Magnetization curves of an Ising model on the breathing square lattice, with J₁, J₂, J₃ and J₄

The infinite breathing square lattice has sites (0,0), (3,0), (0,3), (3,3), repeated with periods (7,0) and (0,7), with metric R² = x² + y². Each site has a spin σ = ±1, and H = Σ J σᵢσⱼ, counting each pair once, with couplings labelled by symmetry class.

class | R² | example | pairs per site
1 | 9 | (0,0) to (3,0) | 1
2 | 16 | (−4,0) to (0,0) | 1
3 | 18 | (0,0) to (3,3) | 1/2
4 | 25 | (−4,0) to (0,3) | 1

Bound the least energy per site E₀ at each magnetization M from 0 to 1, for (J₁, J₂, J₃, J₄) = (20, −17, 17, 16), (3, 1, 3, −1) and (5, 3, −4, 3).

With spatial averages M = ⟨σ⟩ and C = ⟨σᵢσⱼ⟩, the energy per site is E = J₁C₁ + J₂C₂ + (1/2)J₃C₃ + J₄C₄. An inequality that holds in every state of a small cluster can be averaged over all the cluster's symmetry images. That makes it a linear constraint on these moments in any configuration, periodic or not. Below, a, b, c, … are the values on a cluster's sites, in order, and brackets give the classes of their pairs. Coexisting domains of two structures attain the chord between their points (M, E). Kanamori's method proves a chord to be E₀ by writing E minus the chord as a sum of nonnegative terms.

For (20, −17, 17, 16), E = 20C₁ − 17C₂ + (17/2)C₃ + 16C₄. A search of periodic cells suggests these structures, with moments (M, C₁, C₂, C₃, C₄):
I: σ = −1 only where x + y ≡ 0 mod 2 (8-site cell); (0, −1, 1, 1, −1); E = −89/2
II: σ = −1 only at (−4,−4), (0,−4), (−4,0), (0,0), with periods (14,0), (0,14) (16-site cell); (1/2, 0, 1, 0, 0); E = −17
III: σ = +1 everywhere; (1, 1, 1, 1, 1); E = 55/2

On the pair a (−4,0), b (0,3) [in class 4], L₁ = ⟨(1−a)(1−b)⟩ = 1 − 2M + C₄ ≥ 0.
On (0,0), (3,0) [in class 1], L₂ = ⟨(1−a)(1−b)⟩ = 1 − 2M + C₁ ≥ 0.
On the square a (0,0), b (3,0), c (0,3), d (3,3) [ab, ac, bd, cd in class 1; ad, bc in 3], ⟨(a+b+c+d−1)²⟩ = 5 − 8M + 8C₁ + 4C₃ ≥ 1, as the sum is odd, so L₃ = 1 − 2M + 2C₁ + C₃ ≥ 0.
Chord I–II is exact, as E − (55M − 89/2) = 16L₁ + 3L₂ + (17/2)L₃ + 17(1 − C₂) ≥ 0.
On (0,0), (3,3) [in class 3], L₄ = ⟨(1−a)(1−b)⟩ = 1 − 2M + C₃ ≥ 0.
Chord II–III is exact, as E − (89M − 123/2) = 16L₁ + 20L₂ + (17/2)L₄ + 17(1 − C₂) ≥ 0.

So in a field, with energy E − hM, M = 0 for 0 < h < 55, M = 1/2 for 55 < h < 89 and M = 1 for h > 89. A linear program at fixed M also bounds E₀, starting from the range that the one-site moment leaves each term alone (Fréchet's inequalities). The table gives its bound at the M of I and II as larger clusters are admitted, and the worst gap there, relative to the 89/2 by which I beats a random arrangement with the same M, which has E = 0.

M | 0 | 1/2 | gap
each term alone (Fréchet) | −123/2 | −17 | 38%
plus L on ≤ 4 sites | −89/2 | −17 | 0

For (3, 1, 3, −1), E = 3C₁ + C₂ + (3/2)C₃ − C₄. The candidates are:
IV: σ = −1 only where x + y ≡ 3 mod 7 (4-site cell); (0, −1, −1, 1, 1); E = −7/2
V: σ = −1 only where x + y ≡ 0, 13 mod 14 (8-site cell); (1/2, 0, 0, 0, 1); E = −1
III: M = 1, E = 9/2

On (−4,0), (0,0) [in class 2], L₅ = ⟨(1−a)(1−b)⟩ = 1 − 2M + C₂ ≥ 0.
Chord IV–V is exact, as E − (5M − 7/2) = (3/2)L₃ + L₅ + (1 − C₄) ≥ 0.
Chord V–III is exact, as E − (11M − 13/2) = 3L₂ + (3/2)L₄ + L₅ + (1 − C₄) ≥ 0.
So M = 0 for 0 < h < 5, M = 1/2 for 5 < h < 11 and M = 1 for h > 11. At M = 0 the linear program's bound, with Fréchet's inequalities always kept, drops from −7/2 to −13/2 without L₃. No other single L matters there.

For (5, 3, −4, 3), E = 5C₁ + 3C₂ − 2C₃ + 3C₄. The candidates are:
IV: M = 0, E = −7
VI: σ = −1 only where x + y ≡ 0, 6 mod 14 (8-site cell); (1/2, 0, 0, 1, 0); E = −2
III: M = 1, E = 9

On the rectangle a (−4,0), b (0,0), c (−4,3), d (0,3) [ac, bd in 1; ab, cd in 2; ad, bc in 4], ⟨(a+b+c+d−1)²⟩ = 5 − 8M + 4C₁ + 4C₂ + 4C₄ ≥ 1, so L₆ = 1 − 2M + C₁ + C₂ + C₄ ≥ 0.
Chord IV–VI is exact, as E − (10M − 7) = 2L₂ + 3L₆ + 2(1 − C₃) ≥ 0.
Chord VI–III is exact, as E − (22M − 13) = 3L₁ + 5L₂ + 3L₅ + 2(1 − C₃) ≥ 0.
So M = 0 for 0 < h < 10, M = 1/2 for 10 < h < 22 and M = 1 for h > 22. At M = 0 the linear program's bound drops from −7 to −13 without L₆. No other single L matters there.

The searches whose results were kept took under 0.01 s, with candidate clusters and inequalities already listed.